Delsarte–Yudin bounds for 18 axes on ℝP⁸ with the long-range repulsion −r^(3/2)

N = 18 undirected axes in ℝ⁹ act as classical particles. Two at an angle θ have the distance r = sin θ. The energy E sums −r^(3/2) over all 153 pairs, and E₀ is its minimum.

Bounds are rounded outwards (lower ones down, upper ones up). Gaps come from the printed bounds.

With t = cos²θ, a pair has f(t) = −(1 − t)^(3/4). The zonal polynomials of ℝP⁸ are P₁ = (9t − 1)/8, P₂ = (143t² − 66t + 3)/80, P₃ = (221t³ − 195t² + 39t − 1)/64, P₄ = (969t⁴ − 1292t³ + 510t² − 60t + 1)/128, … By the addition theorem, each structure factor S_k = 1 + (1/9) Σ_pairs P_k(t) is a sum of squares. For h = Σ c_k P_k,
E = 162 c₀ − 9 h(1) + Σ_pairs (f − h) + 9 Σ_(k≥1) c_k S_k,
so E₀ ≥ 162 c₀ − 9 h(1) if h ≤ f and c₁, c₂, … ≥ 0.

Where should h touch f? The uniform moments are ⟨t^j⟩ = 1/9, 1/33, … If S₁ to S_m vanished, a particle's 17 partners would have Σ t^j = 18⟨t^j⟩ − 1 = 1, −5/11, … up to j = m. Rule m, the Gauss or Radau quadrature for these sums, puts w partners at each root t of a polynomial. As f's derivatives are nonnegative, its Hermite interpolant there is an h ≤ f. Each has c_k ≥ 0, and proves E₀ ≥ 9 Σ w f. The last column is the rule's own 1 + Σ w P_(m+1)(t), which no real configuration can make negative. All entries are calculated from the unrounded t and w.
m | polynomial | t (w) | f(t) | lower bound | S_(m+1)
1 | 17t − 1 | 1/17 (17) | −0.9555 | −146.19910932 | 0.92
At m = 2, the rule has a root outside (0, 1). Rule 1 has S₃ = 1.2, S₄ = 0.87, S₅ = 1.1, S₆ = 0.96, S₇ = 1.0, and nothing negative up to k = 12, so by duality those degrees add nothing.

The best of 1000 numerical descents has, numerically, the same distances around every particle. Its pairs lie at t = 1/17 (×153), where f = −0.9555. Its verified energy gives −146.19910932 ≤ E₀ ≤ −146.19910931. Random positions average −139.716, so the correlation energy (the amount that the upper bound saves) is 6.483. Relative to the correlation energy, the gap is under 10⁻⁵% at degree 1.

This configuration is thus optimal to the accuracy shown. Numerically it has S₁ = 0, S₂ = 0.918, S₃ = 1.18.